O(8) quantum rotors on the lattice of corner-sharing octahedra

Each site of the infinite lattice of corner-sharing octahedra (the anion sites of a cubic perovskite) has a unit vector n with 8 components, whose squared angular momentum L² has levels l(l + 6). A site has 8 neighbours.
H = ½ Σ L_i² − Σ_⟨ij⟩ n_i·n_j.
Bound the ground-state energy per site, e.

Bounds are rounded outwards (lower ones down, upper ones up). Gaps come from the printed bounds.

Write the coupling as −4n·γn, where the matrix γ has 1/8 on bonds. Then −1 ≤ γ ≤ 1, and dropping L² gives e ≥ −4. Next give each bond the share |γ_ij| of its ends' kinetic energy. Its ground state is rotation invariant, and there it is |γ_ij| times the pendulum L² − 8 cos θ, with cos θ = n_i·n_j, which is tridiagonal on the zonal harmonics C_l, since cos θ C_l = ((l + 6)C_(l+1) + l C_(l−1))/(2l + 6). Its off-diagonal entries are negative, so putting any positive numbers in place of the C_l bounds it by the least ratio of a row's value to its C_l. Successive ratios C_l/C_(l−1) = 0.135, 0.0963, 0.0723, 0.0647, 1, 1, … give at least −1.082. The shares add up to ½ per site, so e ≥ −0.541.

Completing a square gives L_i² ≥ div F_i − F_i² for any tangent field F_i. For a matrix B = b(γ), let F_i be the part of (Bn)_i tangent to the sphere, and s = n_i·(Bn)_i. Then L_i² ≥ 7(B_ii − s) + s² − (Bn)_i², and s² − 7s ≥ −49/4. What is left of H is a quadratic form in unit vectors, which its extreme eigenvalue bounds, so
e ≥ (7/2) tr b − 49/8 − ½ max(b² + 8γ),
with the trace taken per site and the maximum over −1 ≤ γ ≤ 1. Closed walks give tr γ² = 8/8² = 1/8, tr γ³ = 16/8³ = 1/32, tr γ⁴ = 168/8⁴, tr γ⁵ = 720/8⁵ and tr γ⁶ = 5408/8⁶, while tr γ = 0.
b = 3.8 − 1.05γ has tr b = 3.8 and b² + 8γ = 14.44 + 0.02γ + 1.1025γ² ≤ 15.563, so e ≥ −0.607.
b = 3.62 − 1.12γ − 0.24γ² has tr b = 3.59 and b² + 8γ = 13.1044 − 0.1088γ − 0.4832γ² + 0.5376γ³ + 0.0576γ⁴ ≤ 13.11, so e ≥ −0.115.
b = 3.59 − 1.12γ − 0.2γ² − 0.06γ³ has tr b ≈ 3.56313 and b² + 8γ = 12.8881 − 0.0416γ − 0.1816γ² + 0.0172γ³ + 0.1744γ⁴ + 0.024γ⁵ + 0.0036γ⁶ ≤ 12.891, so e ≥ −0.100.
The spherical model's b = √(12.82 − 8γ) has tr b ≥ 3.55579 by Gauss quadrature, so e ≥ −0.090.

From above, independent rotors with |ψ|² = exp(κ cos θ) have ⟨cos θ⟩ = m(κ) = I₄(κ)/I₃(κ) and energy (7/8)κm − 4m². No κ that was tried goes below 0. Let h = 8γn. The Jastrow state |ψ|² = exp(½β Σ n·h) has, by parts, the energy ((7/8)β − ½)⟨n·h⟩. Take β = 0.27. Given the neighbours, n·h has the mean |h|m(β|h|). As m(x)/x falls, |h| ≤ 8, and ⟨h²⟩ ≥ 8 by Griffiths' inequality, ⟨n·h⟩ ≥ m(2.16) ≥ 0.2556, and e ≤ −0.067. Let |ψ|² be the distribution of the directions of Gaussian vectors, each component with covariance R = (8 + 7.4 − 8γ)^(−1/2). Their correlation ρ ≥ 0.0375 across bonds gives ⟨n_i·n_j⟩ = (1225π/4096)ρ ₂F₁(½, ½; 5; ρ²) ≥ 0.0352. The kinetic energy is ⅛ of the Fisher information under rotations, which forgetting the lengths can't raise. So it is at most 7(R_ii (R⁻¹)_ii − 1) ≤ 0.0734, and e ≤ 0.0734 − 4 × 0.0352 ≤ −0.067.

The table collects the lower bounds, by the degree of b. Gaps to −0.067 are relative to the best trial state's |e|, 0.067.
method | e ≥ | gap | seconds
single bonds | −0.541 | 707% | –
degree 1 | −0.607 | 806% | 0.008
degree 2 | −0.115 | 72% | 0.008
degree 3 | −0.100 | 49% | 0.01
degree 5 | −0.091 | 36% | 0.01
degree 8 | −0.090 | 34% | 0.03
square root | −0.090 | 34% | 0.2
So −0.090 ≤ e ≤ −0.067. Second-order perturbation theory gives −(4 × 1)/56 ≈ −0.071, which isn't excluded. Spin waves give −4 + 7/2 × 2.768 ≈ 5.69, above a trial state.

With N components, the coupling scaled as N(N − 1), and the better lower bound's gap relative to the size of the upper bound:
N | factor | e ≥ (bonds) | e ≥ (square root) | e ≤ | state | gap
2 | 1/28 | −0.01994 | −0.00620 | −0.00245 | Jastrow | 153%
3 | 3/28 | −0.0589 | −0.0131 | −0.0073 | Jastrow | 79%
5 | 5/14 | −0.1944 | −0.0355 | −0.0242 | Jastrow | 47%
9 | 9/7 | −0.6944 | −0.1134 | −0.0886 | Gaussian | 28%
16 | 30/7 | −2.322 | −0.357 | −0.310 | Gaussian | 15%
32 | 124/7 | −9.496 | −1.421 | −1.327 | Gaussian | 7.1%